4-state Potts model on the two-sublattice honeycomb lattice, with J₁, J₂ and J₂′

The infinite two-sublattice honeycomb lattice consists of the integer points (x, y) with x − y ≡ 1 (type A) or 2 (type B) mod 3, with metric R² = x² + xy + y². Each site has one of 4 colours s, and H = Σ J δ(sᵢ, sⱼ), counting each pair once, with couplings labelled by symmetry class.

class | R² | example | pairs per site
1 | 1 | (1,0) to (0,1), A–B | 3/2
2 | 3 | (1,0) to (0,2), A–A | 3/2
2′ | 3 | (2,0) to (0,1), B–B | 3/2

Bound the ground-state energy per site, E₀, for (J₁, J₂, J₂′) = (−4, 1, 2), (−5, 4, −5), (−8, 9, 5) and (−8, −1, 5).

With spatial averages P = ⟨δ(sᵢ, sⱼ)⟩, the energy per site is E = (3/2)J₁P₁ + (3/2)J₂P₂ + (3/2)J₂′P₂′. An inequality that holds in every state of a small cluster can be averaged over all the cluster's symmetry images. That makes it a linear constraint on these moments in any configuration, periodic or not. Below, a, b, c, … are the values on a cluster's sites, in order, and brackets give the classes of their pairs. Each step adds a constraint that the last optimum violates, and minimizes E again. The steps were picked from a wider search, with the final certificate known.

For (−4, 1, 2), E = −6P₁ + (3/2)P₂ + 3P₂′. Term by term, E ≥ −6 at the moments (P₁, P₂, P₂′) = (1, 0, 0).
On the triangle a (1,0), b (2,0), c (0,1) [ab, ac in class 1; bc in 2′], weights −1, 1, 1 give ⟨Σ N²⟩ = 3 − 4P₁ + 2P₂′ ≥ 1, or L₁ = 1 − 2P₁ + P₂′ ≥ 0. Here N is the total weight of the sites of one colour, and 4 integers with a given sum have the least Σ N² when as equal as possible. It was −1 at the last optimum; now linear programming gives E ≥ −3 at (1, 0, 1).
On the triangle a (1,0), b (0,1), c (0,2) [ab, bc in 1; ac in 2], weights 1, −1, 1 give ⟨Σ N²⟩ = 3 − 4P₁ + 2P₂ ≥ 1, or L₂ = 1 − 2P₁ + P₂ ≥ 0. It was −1, but (1/2, 0, 0) still reaches −3.
On the centred triangle a (1,−1), b (1,0), c (2,0), d (0,1) [ab, bc, bd in 1; ac, ad, cd in 2′], weights 1, −1, 1, 1 give ⟨Σ N²⟩ = 4 − 6P₁ + 6P₂′ ≥ 1+1, or L₃ = 1 − 3P₁ + 3P₂′ ≥ 0. It was −1/2; now E ≥ −5/2 at (2/3, 1/3, 1/3).
The certificate is E + 5/2 = (3/2)L₂ + L₃, in which no term is negative. From above, a search of periodic cells suggests colour 1 where x − y ≡ 1, 2 mod 6; otherwise colour 2 (4-site cell). Per cell 4 of 6, 2 of 6 and 2 of 6 pairs are alike, which matches the optimum, so E₀ = −5/2.
Relative to the ordering energy (a uniformly random configuration’s energy minus this one’s), −3/8 + 5/2 = 17/8, the gap went 165%, 24%, 24%, 0, and dropping one constraint reopens it to 24% (L₂) or 24% (L₃). For general couplings the multipliers are (−3J₁ − 6J₂ − 3J₂′)/2 on L₁, 3J₂/2 on L₂ and (J₁ + 2J₂ + 2J₂′)/2 on L₃. Varying J₂ alone, the proof holds for 0 ≤ J₂ ≤ 1. Below 0 the structure is beaten by colour 1 at (0,1); otherwise colour 2, with periods (3,0), (0,3) (6-site √3×√3 cell), with moments (2/3, 1, 1/3).

For (−5, 4, −5), E = −(15/2)P₁ + 6P₂ − (15/2)P₂′. With L₁ to L₃, E ≥ −45/4 at (1/2, 0, 1).
On the centred triangle a (1,0), b (−1,1), c (0,1), d (0,2) [ac, bc, cd in 1; ab, ad, bd in 2], weights 1, 1, −1, 1 give ⟨Σ N²⟩ = 4 − 6P₁ + 6P₂ ≥ 1+1, or L₄ = 1 − 3P₁ + 3P₂ ≥ 0. It was −1/2; now E ≥ −21/2 at (2/3, 1/3, 1).
The certificate is E + 21/2 = (3/2)L₂ + (3/2)L₄ + (15/2)(1 − P₂′). Take colour 1 at (1,0); otherwise colour 2, with periods (3,0), (0,3) (6-site √3×√3 cell). Per cell 6 of 9, 3 of 9 and 9 of 9 pairs are alike, which matches the optimum, so E₀ = −21/2.
Relative to the ordering energy, −9/4 + 21/2 = 33/4, the gap went 9.1%, 0, and dropping one constraint reopens it to 6.1% (L₂) or 9.1% (L₄). In this structure (1,0) and its periodic copies can each change at no cost, and no two share a term, so the residual entropy is at least (1/6) ln 3 per site.

For (−8, 9, 5), E = −12P₁ + (27/2)P₂ + (15/2)P₂′. With L₁ to L₄, E ≥ −4 at (1/3, 0, 0).
The certificate is E + 4 = (5/2)L₃ + (3/2)L₄ + 9P₂. Take colour 1 where x ≡ 0 mod 3; colour 2 for 1; otherwise colour 3 (6-site √3×√3 cell). Per cell 3 of 9, 0 of 9 and 0 of 9 pairs are alike, which matches the optimum, so E₀ = −4.
Relative to the ordering energy, 9/4 + 4 = 25/4, dropping one constraint reopens the gap to 12% (L₄). Dropping just L₃ costs nothing. The simpler choice of colour 1 where x − y ≡ 1, 2 mod 6; otherwise colour 2 (4-site cell) has moments (2/3, 1/3, 1/3), so the certificate's nonzero term is P₂ = 1/3, and it lies 9·(1/3) = 3 above the lower bound.

For (−8, −1, 5), E = −12P₁ − (3/2)P₂ + (15/2)P₂′. With L₁ to L₄, E ≥ −7 at (2/3, 1, 1/3).
The certificate is E + 7 = (9/2)L₁ + L₃ + (3/2)(1 − P₂). Take colour 1 at (0,1); otherwise colour 2, with periods (3,0), (0,3) (6-site √3×√3 cell). Per cell 6 of 9, 9 of 9 and 3 of 9 pairs are alike, which matches the optimum, so E₀ = −7.
Relative to the ordering energy, −3/2 + 7 = 11/2, dropping one constraint reopens the gap to 27% (L₁) or 9.1% (L₃). As P₂′ = 1/3 − L₁ + (2/3)L₃, any configuration within ε of E₀ has 1/3 − (2/9)ε ≤ P₂′ ≤ 1/3 + (2/3)ε.

The searches whose results were kept took 0.1 s.